Exactly solvable pieces for the mixed-spin (1/2, 5/2) Heisenberg model on the Cairo pentagonal lattice with the diagonals of its pentagons, J = (1/2, −1, 1/3, 1/3, 2/3)

Spins 1/2 (A sites) and 5/2 (B sites) sit on the infinite Cairo pentagonal lattice with the diagonals of its pentagons. Its 2D cell has six sites (A1, A2, B1 to B4), and B3(0,1) is B3 shifted by (0,1) cells. Each cell's 30 bonds form five symmetry classes:
class 1, J₁ = 1/2: A1–B1, A1–B2, A1–B3(0,1), A1–B4(1,0), A2–B1(−1,0), A2–B2, A2–B3, A2–B4(0,−1) (making a connected net)
class 2, J₂ = −1: B1–B3, B2–B4 (making dimers)
class 3, J₃ = 1/3: A1–A2, A1–A2(1,0), A1–A2(0,1), A1–A2(1,1) (diagonals, making a connected net)
class 4, J₄ = 1/3: B1–B2, B1–B2(1,0), B1–B4(1,0), B1–B4(1,−1), B2–B3, B2–B3(0,1), B3–B4(0,−1), B3–B4(1,−1) (diagonals, making a connected net)
class 5, J₅ = 2/3: A1–B1(0,1), A1–B2(1,0), A1–B3, A1–B4, A2–B1, A2–B2(0,−1), A2–B3(−1,0), A2–B4 (diagonals, making a connected net)
H = Σ J Sᵢ·Sⱼ counts each bond once, with ħ = 1. Bound the ground-state energy per site, e.

Decimal bounds are rounded outwards (lower ones down, upper ones up). Gaps and percentages come from the printed numbers.

Let cₖ be the mean of ⟨S·S⟩ over class k. The classes have 4/3, 1/3, 2/3, 4/3 and 4/3 bonds per site, so e = (2/3)c₁ − (1/3)c₂ + (2/9)c₃ + (4/9)c₄ + (8/9)c₅. An operator inequality on a small piece, averaged over its symmetry copies, constrains c₁, c₂, c₃, c₄ and c₅ in any state. Minimizing e under such constraints gives a lower bound. A piece's sites are numbered as listed, and a sum of spins shares its letter with its quantum number.

Single bonds allow −7/4 ≤ c₁, c₅ ≤ 5/4 for spins 1/2 and 5/2, −35/4 ≤ c₂, c₄ ≤ 25/4 for spins 5/2 and 5/2 and −3/4 ≤ c₃ ≤ 1/4 for spins 1/2 and 1/2, so e ≥ −319/36, with the optimum c = (−7/4, 25/4, −3/4, −35/4, −7/4).

Stars.
(a) On the eight-arm star {A1, A2, A2(1,0), A2(0,1), A2(1,1), B3, B4, B1(0,1), B2(1,0)}, K = S₂+…+S₉ and T = S₁+K give S₁·K = (1/2)T(T+1) − (1/2)K(K+1) − 3/8, with minimum −13/2 at (K, T) = (12, 23/2) (next −6 at (11, 21/2), then −11/2 at (10, 19/2)). Its bonds 1–2, 1–3, 1–4, 1–5 (class 3) and 1–6, 1–7, 1–8, 1–9 (class 5) give 4c₃ + 4c₅ ≥ −13/2, which the last optimum's −10 violates.
(b) On the eight-arm star {A1, B1, B2, B3, B4, B1(0,1), B2(1,0), B3(0,1), B4(1,0)}, K = S₂+…+S₉ and T = S₁+K give S₁·K = (1/2)T(T+1) − (1/2)K(K+1) − 3/8, with minimum −21/2 at (K, T) = (20, 39/2) (next −10 at (19, 37/2), then −19/2 at (18, 35/2)). Its bonds 1–2, 1–3, 1–8, 1–9 (class 1) and 1–4, 1–5, 1–6, 1–7 (class 5) give 4c₁ + 4c₅ ≥ −21/2, which the last optimum's −14 violates.
(c) On the eight-arm star {B1, A1, A2, A1(0,−1), A2(1,0), B2, B2(1,0), B4(1,0), B4(1,−1)}, K = S₂+…+S₉ and T = S₁+K give S₁·K = (1/2)T(T+1) − (1/2)K(K+1) − 35/8, with minimum −65/2 at (K, T) = (12, 19/2) (next −30 at (11, 17/2), then −55/2 at (10, 15/2)). Its bonds 1–2, 1–5 (class 1), 1–6, 1–7, 1–8, 1–9 (class 4) and 1–3, 1–4 (class 5) give 2c₁ + 4c₄ + 2c₅ ≥ −65/2, which the last optimum's −42 violates.
By c₂ ≤ 25/4, (a), (b) and (c), e = (1/3)(−c₂) + (1/18)(4c₃ + 4c₅) + (1/9)(4c₁ + 4c₅) + (1/9)(2c₁ + 4c₄ + 2c₅) ≥ −25/12 − 13/36 − 7/6 − 65/18 = −65/9, now at c = (−5/4, 25/4, −1/4, −109/16, −11/8).

Simplices.
(d) On the tetrahedron {A1, A2, B2, B3}, T = S₁+S₂+S₃+S₄ gives S₁·S₂ + S₁·S₃ + S₁·S₄ + S₂·S₃ + S₂·S₄ + S₃·S₄ = (1/2)T(T+1) − 19/2, with minimum −19/2 at T = 0 (next −17/2 at 1, then −13/2 at 2). Its bonds 1–3, 2–3, 2–4 (class 1), 1–2 (class 3), 3–4 (class 4) and 1–4 (class 5) give 3c₁ + c₃ + c₄ + c₅ ≥ −19/2, which the last optimum's −195/16 violates.
The new optimum also rests on pieces of an earlier kind.
(e) On the four-arm star {A1, B3, B4, B1(0,1), B2(1,0)}, K = S₂+S₃+S₄+S₅ and T = S₁+K give S₁·K = (1/2)T(T+1) − (1/2)K(K+1) − 3/8, with minimum −11/2 at (K, T) = (10, 19/2) (next −5 at (9, 17/2), then −9/2 at (8, 15/2)). Its four bonds of class 5 give 4c₅ ≥ −11/2, which the last optimum's −11/2 just meets.
(f) On the six-arm star {B1, A2, A1(0,−1), B2, B2(1,0), B4(1,0), B4(1,−1)}, K = S₂+…+S₇ and T = S₁+K give S₁·K = (1/2)T(T+1) − (1/2)K(K+1) − 35/8, with minimum −30 at (K, T) = (11, 17/2) (next −55/2 at (10, 15/2), then −25 at (9, 13/2)). Its bonds 1–4, 1–5, 1–6, 1–7 (class 4) and 1–2, 1–3 (class 5) give 4c₄ + 2c₅ ≥ −30, which the last optimum's −30 just meets.
By c₂ ≤ 25/4, (e), (f) and (d), e = (1/3)(−c₂) + (5/36)(4c₅) + (1/18)(4c₄ + 2c₅) + (2/9)(3c₁ + c₃ + c₄ + c₅) ≥ −25/12 − 55/72 − 5/3 − 19/9 = −53/8, now at c = (−25/48, 25/4, 1/4, −109/16, −11/8).

Complete multipartite pieces gain nothing, as c = (−25/48, 25/4, 1/4, −109/16, −11/8) still satisfies all 69 inequalities kept for these pieces, which aren't listed here.

Pieces with weighted inner bonds.
(g) On the tetrahedron {B1, A1, A2(1,0), B3}, K = S₂+S₃+S₄ and T = S₁+K give −S₁·K + S₂·S₃ + S₂·S₄ + S₃·S₄ = −(1/2)T(T+1) + K(K+1) − 3/4, with minimum −7 at (K, T) = (3/2, 4) and (5/2, 5) (next −6 at (7/2, 6), then −3 at (3/2, 3)). Its bonds 1–2, 1–3 (class 1), 1–4 (class 2), 2–3 (class 3) and 2–4, 3–4 (class 5), counted with their weights, give −2c₁ − c₂ + c₃ + 2c₅ ≥ −7, which the last optimum's −185/24 violates.
(h) On the triangular bipyramid {B1, B3, A1, A2, B2}, K = S₁+S₂, L = S₃+S₄+S₅ and T = K+L give 5K·L + 12(S₃·S₄ + S₃·S₅ + S₄·S₅) = (5/2)T(T+1) + (7/2)L(L+1) − (5/2)K(K+1) − 123/2, with minimum −84 at (K, L, T) = (5, 3/2, 7/2) and (5, 5/2, 5/2) (next −153/2 at (4, 3/2, 5/2)). Its bonds 1–3, 2–4, 3–5, 4–5 (class 1), 3–4 (class 3), 1–5, 2–5 (class 4) and 1–4, 2–3 (class 5), counted with their weights, give 34c₁ + 12c₃ + 10c₄ + 10c₅ ≥ −84, which the last optimum's −1159/12 violates.
(i) On the four-triangle windmill {A1, B1, B2(1,0), B2, B3, B4, B3(0,1), B1(0,1), B4(1,0)}, K = S₂+S₃, L = S₄+S₅, M = S₆+S₇, N = S₈+S₉, P = K+L+M+N and T = S₁+P give 4S₁·P + S₈·S₉ + S₆·S₇ + S₄·S₅ + S₂·S₃ = 2T(T+1) − 2P(P+1) + (1/2)N(N+1) + (1/2)M(M+1) + (1/2)L(L+1) + (1/2)K(K+1) − 73/2, with minimum −41 at (K, L, M, N, P, T) = (1, 1, 1, 1, 4, 7/2), (1, 1, 1, 2, 5, 9/2), (1, 1, 2, 2, 6, 11/2), (1, 2, 2, 2, 7, 13/2) and (2, 2, 2, 2, 8, 15/2) (next −40), up to swapping like groups of sites. Its four class-1, four class-4 and four class-5 bonds, counted with their weights, give 16c₁ + 4c₄ + 16c₅ ≥ −41, which the last optimum's −691/12 violates.
(j) On the four-triangle windmill {B1, A1, B4(1,0), A2, B2, A1(0,−1), B4(1,−1), A2(1,0), B2(1,0)}, K = S₂+S₃, L = S₄+S₅, M = S₆+S₇, N = S₈+S₉, P = K+L+M+N and T = S₁+P give 6S₁·P + 5S₈·S₉ + 5S₆·S₇ + 5S₄·S₅ + 5S₂·S₃ = 3T(T+1) − 3P(P+1) + (5/2)N(N+1) + (5/2)M(M+1) + (5/2)L(L+1) + (5/2)K(K+1) − 485/4, with minimum −170 at (K, L, M, N, P, T) = (2, 2, 2, 2, 8, 11/2), (2, 2, 2, 3, 9, 13/2), (2, 2, 3, 3, 10, 15/2), (2, 3, 3, 3, 11, 17/2) and (3, 3, 3, 3, 12, 19/2) (next −155), up to swapping like groups of sites. Its six class-1, four class-4 and two class-5 bonds, counted with their weights, give 32c₁ + 24c₄ + 12c₅ ≥ −170, which the last optimum's −590/3 violates.
By c₂ ≤ 25/4, (g), (h), (i) and (j), e = (113/621)(−c₂) + (94/621)(−2c₁ − c₂ + c₃ + 2c₅) + (11/1863)(34c₁ + 12c₃ + 10c₄ + 10c₅) + (89/3726)(16c₁ + 4c₄ + 16c₅) + (5/414)(32c₁ + 24c₄ + 12c₅) ≥ −2825/2484 − 658/621 − 308/621 − 3649/3726 − 425/207 = −1855/324, now at c = (−13/36, 25/4, −23/108, −679/108, −17/27).

Trial states give upper bounds.
Point the spins in a plane, with A1 at 0°, A2 at 15°, B1 at 105°, B2 at 270°, B3 at 105°, B4 at 270° in every cell. Then c₁ = (5/8)cos 90° + (5/8)cos 105°, c₂ = (25/4)cos 0°, c₃ = (1/4)cos 15°, c₄ = (25/4)cos 165° and c₅ = (5/8)cos 90° + (5/8)cos 105°, so e ≤ −4.9644.
Put A2, B2 and B4 down and A1, B1 and B3 up in every cell. Then 4 of 8, 0 of 2, 4 of 4, 8 of 8 and 4 of 8 bonds are antiparallel, so c = (0, 25/4, −1/4, −25/4, 0) and e ≤ −59/12 < −4.9166.
On each antiparallel bond, with i up and j down, now apply exp(−2iθ SˣᵢSʸⱼ), and write s = sin θ, u = cos θ. These gates commute, and a partner of spin S shortens a site's mean spin by u^(2S). Summing 2S over a site's partners gives m = 24 (A1, A2) and 22 (B1, B2, B3, B4). With g = uᵐ⁻¹, a gated bond's ⟨S·S⟩ is multiplied by gᵢgⱼ + s(gᵢ + gⱼ), and any other's by u^(2S) for each partner that its ends don't share:
  c₁ = (5/8)u¹² − (5/8)u⁴⁴ − (5/8)su²¹ − (5/8)su²³
  c₂ = (25/4)u²⁰
  c₃ = −(1/4)u⁴⁶ − (1/2)su²³
  c₄ = −(25/4)u⁴² − (25/2)su²¹
  c₅ = (5/8)u³² − (5/8)u⁴⁴ − (5/8)su²¹ − (5/8)su²³
At s = 0.04, c ≈ (−0.03347, 6.15072, −0.26060, −6.53499, −0.04330) and e ≤ −5.0733.

Each row keeps the pieces above it, except in the last column. Gaps run from the exact fractions above to the −5.0733 of the gated state, relative to its magnitude.
pieces added | inequalities kept for these pieces (the strongest for each left side) | e ≥ | gap | e ≥ from these and single bonds
single bonds | 10 | −8.8612 | 75% | −8.8612
stars | 57 | −7.2223 | 42% | −7.2223
simplices | 11 | −6.6250 | 31% | −6.8056
complete multipartite pieces | 69 | −6.6250 | 31% | −7.2500
pieces with weighted inner bonds | 4219 | −5.7254 | 13% | −5.7254
The last column also rests on:
  c₁ + c₄ + c₅ ≥ −35/4, from equal weights on the triangle {A2, B1, B2}
  c₃ + 2c₅ ≥ −13/4, from equal weights on the triangle {A1, A2, B4}
  2c₁ + 4c₅ ≥ −17/2, from equal weights on the complete bipartite graph of 2 + 3 sites {A1, A2, B1, B3, B4}
  c₁ + 4c₃ + c₅ ≥ −9/2, from equal weights on the complete bipartite graph of 2 + 3 sites {A1, A1(1,0), A2(1,0), A2(1,1), B2(1,0)}
  4c₁ + 4c₄ ≥ −30, from equal weights on the square pyramid {A1, B1, B3(0,1), B2, B4(1,0)}
  for simplices, e = (1/3)(−c₂) + (2/9)c₅ + (1/3)(c₁ + c₄ + c₅) + (1/9)(c₃ + 2c₅) + (1/9)(3c₁ + c₃ + c₄ + c₅) ≥ −25/12 − 7/18 − 35/12 − 13/36 − 19/18 = −245/36
  for complete multipartite pieces, e = (1/3)(−c₂) + (1/2)c₅ + (1/12)(2c₁ + 4c₅) + (1/18)(c₁ + 4c₃ + c₅) + (1/9)(4c₁ + 4c₄) ≥ −25/12 − 7/8 − 17/24 − 1/4 − 10/3 = −29/4
Of the inequalities kept in all rows together, 4341 aren't printed above, as no bound in the table needs them.

So −5.7254 ≤ e ≤ −5.0733. The gated state leaves slack 0.0993 in c₂ ≤ 25/4, 0.5690 in (g), 13.9519 in (h), 13.6317 in (i) and 11.5696 in (j). Multiplied by 113/621, 94/621, 11/1863, 89/3726 and 5/414, that is 3%, 13%, 13%, 50% and 21% of the gap of 0.6521. With e ≤ −5.0733, single bonds and the lettered inequalities force −1.126 ≤ c₁ ≤ 0.466; c₂ ≥ 3.237; −7.727 ≤ c₄ ≤ −3.320; −1.319 ≤ c₅ ≤ 0.524.

Varying J₁ alone also uses:
  −6c₁ − 6c₂ + 5c₅ ≥ −155/4, from weights 5 (2–3) and −6 (1–2, 1–3) on the triangle {B1, A1, B3}
  9c₁ + 6c₃ + c₄ + 3c₅ ≥ −53/4, from weights 6 (3–4), 3 (1–3, 1–4, 2–3, 2–4) and 1 (1–2) on the tetrahedron {B1, B2, A1, A2}
  −12c₁ − 6c₂ − 6c₃ + 10c₅ ≥ −83/2, from weights 5 (1–2, 3–4) and −6 (1–3, 1–4, 2–3, 2–4) on the tetrahedron {A1, B3, A2, B1}
  24c₁ + 4c₄ ≥ −36, from weights 6 (1–2, 1–3, 1–4, 1–5) and 1 (2–4, 2–5, 3–4, 3–5) on the square pyramid {A1, B1, B3(0,1), B2, B4(1,0)}
  32c₁ + 4c₄ ≥ −40, from weights 8 (1–2, 1–3, 1–4, 1–5) and 1 (2–4, 2–5, 3–4, 3–5) on the square pyramid {A1, B1, B3(0,1), B2, B4(1,0)}
The bound is then a broken line:
J₁ | optimal c | e ≥
0 to 11/108 | (−17/74, 5399/888, 71/888, −949/148, −27/37) | −44015/7992 − (34/111)J₁
11/108 to 5/21 | (−275/824, 25/4, −12/103, −2601/412, −67/103) | −20369/3708 − (275/618)J₁
5/21 to 89/84 | (−13/36, 25/4, −23/108, −679/108, −17/27) | −1777/324 − (13/27)J₁
89/84 to 11/8 | (−199/424, 25/4, −155/2544, −1311/212, −29/53) | −61037/11448 − (199/318)J₁
11/8 to 3/2 | (−1/2, 25/4, −11/96, −6, −9/16) | −2279/432 − (2/3)J₁
3/2 to 2 | (−91/176, 25/4, −175/1056, −129/22, −51/88) | −24907/4752 − (91/132)J₁